Onsager's lower bound for Hs³³⁺

The hassium ion Hs³³⁺ has 75 electrons and a fixed nucleus, with H = Σᵢ(−½∇ᵢ² − 108/rᵢ) + W (continuum, nonrelativistic, atomic units), where W sums 1/rᵢⱼ over 2775 pairs. Bound its lowest energy E by replacing W with a one-electron potential.

Bounds are rounded outwards (lower ones down, upper ones up). Gaps and percentages come from the printed numbers.

The Hartree–Fock determinant [Xe] 4f¹⁴ 5d⁷ ⁴F gives E ≤ −37079. Its repulsion, 10943, is a spherical Hartree energy of 11463 less X = 520 for exchange and self-interaction. Dropping W leaves hydrogenic shells with 2, 8, 18, 32 and 15 electrons, so E ≥ −108²(2/2 + 8/8 + 18/18 + 32/32 + 15/50) ≥ −50156.

Smear each electron into a unit cloud ∝ exp(−|x − xᵢ|²/s²). By Newton's theorem two clouds repel by at most 1/rᵢⱼ, and the 75 clouds minus any screening charge σ have positive Coulomb energy, a square that we drop. If σ is a sum of Gaussians with charges q and radii a,

W ≥ Σᵢu(rᵢ) − D,  u(r) = Σq erf(r/√(a² + s²))/r − 1/(√(2π)s),  D = ΣΣqq′/√(π(a² + a′²)).

The electrons are now independent, so E is at least the sum of the 75 lowest levels of −½∇² − 108/r + u, less D. One Gaussian, with q = 63.5, a = 0.16 and s = 0.042, makes u = 63.5 erf(r/√0.027364)/r − 1/(0.042√(2π)) and D = 63.5²/(0.16√(2π)) ≤ 10053.97. Sturm counts bound the levels from below, per electron: 1s² −5409.71, 2s² −1052.42, 2p⁶ −1047.41, 3s² −302.75, 3p⁶ −294.40, 3d¹⁰ −276.32, 4s² −122.29, 4p⁶ −116.44, 4d¹⁰ −103.80, 4f¹⁴ −81.75, 5s² −71.68, 5p⁶ −68.99, 5d⁷ −63.52, so E ≥ −28471.48 − 10053.97 ≥ −38526.

Mean radii run from 0.014 to 0.57, so let each electron take, at each r, the allowed s that makes u largest. Each row refits the parameters (the first four rows start from the later ones), and its gap is measured from −37079.

Gaussians in σ | total charge | allowed widths | E ≥ | gap | gap/X | seconds
1 | 63.5 | 0.042 | −38526 | 1447 | 2.78 | 0.6
5 | 74.91 | 0.034 | −38048 | 969 | 1.86 | 0.7
4 | 75.2 | 0.021, 0.064 | −37742 | 663 | 1.28 | 0.7
5 | 75.16 | 0.016, 0.036, 0.086 | −37664 | 585 | 1.13 | 1
1 | 62 | all | −38273 | 1194 | 2.30 | 0.5
2 | 70.6 | all | −37651 | 572 | 1.10 | 0.6
3 | 73.5 | all | −37593 | 514 | 0.988 | 2
4 | 74.8 | all | −37583 | 504 | 0.969 | 2
5 | 74.8 | all | −37582 | 503 | 0.967 | 3

Of the first row's gap, more Gaussians alone remove 33%, free widths alone 17%, and both 65%.

With the single width 0.034, (q, a) = (4.2, 0.04), (0.71, 0.048), (13.9, 0.079), (32.4, 0.2), (23.7, 0.43) gives D ≤ 10912.68 and, per electron, the lower bounds 1s² −5320.70, 2s² −999.72, 2p⁶ −985.50, 3s² −295.65, 3p⁶ −284.51, 3d¹⁰ −259.48, 4s² −112.54, 4p⁶ −106.65, 4d¹⁰ −94.46, 4f¹⁴ −76.76, 5s² −58.38, 5p⁶ −55.68, 5d⁷ −50.39, so E ≥ −27134.79 − 10912.68 ≥ −38048.

The last row's (q, a) = (1.5, 0.013), (4.8, 0.034), (14.3, 0.084), (33.2, 0.21), (21, 0.46) gives D ≤ 11234.77 (the unrounded sum of self-energies near 69.0, 270, 971, 2094, 382 and cross terms near 223, 285, 267, 77.2, 855, 845, 247, 2369, 725, 1556). At a few radii, with one term for each Gaussian and the smeared electron's self-energy last, adding the terms as rounded:

r | best s | u(r) | screened charge 108 − ru
0.01 | 0.0099 | 92 + 149 + 190 + 178 + 51 − 40 = 620 | 101.8
0.02 | 0.013 | 66 + 135 + 186 + 178 + 51 − 31 = 585 | 96.3
0.05 | 0.021 | 29.9 + 88.6 + 167.6 + 174.2 + 51.3 − 19.0 = 492.6 | 83.4
0.1 | 0.034 | 15.0 + 47.8 + 126.0 + 163.9 + 50.6 − 11.7 = 391.6 | 68.8
0.2 | 0.058 | 7.5 + 24.0 + 71.1 + 133.8 + 48.1 − 6.9 = 277.6 | 52.5
0.5 | 0.15 | 3.00 + 9.60 + 28.60 + 65.99 + 35.96 − 2.66 = 140.49 | 37.8
1 | 0.36 | 1.50 + 4.80 + 14.30 + 33.18 + 20.68 − 1.11 = 73.35 | 34.7

Its lowest levels, beside those of the bare nucleus:

subshell | electrons | −108²/2n² | level ≥ | running sum
1s | 2 | −5832 | −5226.43 | −10452.86
2s | 2 | −1458 | −975.59 | −12404.04
2p | 6 | −1458 | −952.31 | −18117.90
3s | 2 | −648 | −290.05 | −18698.00
3p | 6 | −648 | −277.81 | −20364.86
3d | 10 | −648 | −254.39 | −22908.76
4s | 2 | −365 | −107.43 | −23123.62
4p | 6 | −365 | −101.34 | −23731.66
4d | 10 | −365 | −89.76 | −24629.26
4f | 14 | −365 | −73.49 | −25658.12
5s | 2 | −233 | −50.77 | −25759.66
5p | 6 | −233 | −47.94 | −26047.30
5d | 7 | −233 | −42.71 | −26346.27

So E ≥ −26346.27 − 11234.77 ≥ −37582, and the gap of 503 is 1.4% of the upper bound's size and 4.6% of the repulsion. Deleting each Gaussian in turn, without refitting, costs 70, 332, 1272, 2487 and 412.

Evaluating each step in the determinant splits the gap (uncertified):

source | first row | last row
smearing | 609 | 219
square: clouds about their spherical mean | 380 | 279
square: that mean minus σ | 392 | 1
the rest: orbital relaxation, mesh and rounding | 66 | 4

The hole energy, u minus the potential of σ, stands in for exchange. Per electron:

orbital | ⟨r⟩ | s there | exchange | hole energy | ratio
1s | 0.014 | 0.011 | −38.2 | −58.1 | 1.5
2s | 0.058 | 0.023 | −16.2 | −28.0 | 1.7
2p | 0.049 | 0.021 | −16.2 | −31.1 | 1.9
3s | 0.14 | 0.043 | −8.54 | −15.4 | 1.8
3p | 0.13 | 0.041 | −8.42 | −16.3 | 1.9
3d | 0.12 | 0.038 | −8.29 | −17.2 | 2.1
4s | 0.29 | 0.079 | −4.72 | −8.59 | 1.8
4p | 0.29 | 0.079 | −4.56 | −8.78 | 1.9
4d | 0.28 | 0.077 | −4.31 | −8.92 | 2.1
4f | 0.26 | 0.072 | −3.93 | −9.05 | 2.3
5s | 0.55 | 0.17 | −2.21 | −4.40 | 2.0
5p | 0.56 | 0.17 | −2.02 | −4.37 | 2.2
5d | 0.57 | 0.17 | −1.79 | −4.24 | 2.4

Summed over the determinant's electrons, hole energies overshoot exchange by 40, 113, 150, 151 and 36 in shells n = 1, 2, 3, 4 and 5. The gap is 12 times the 5d orbital's binding energy, 41.0, far too coarse for ionization energies.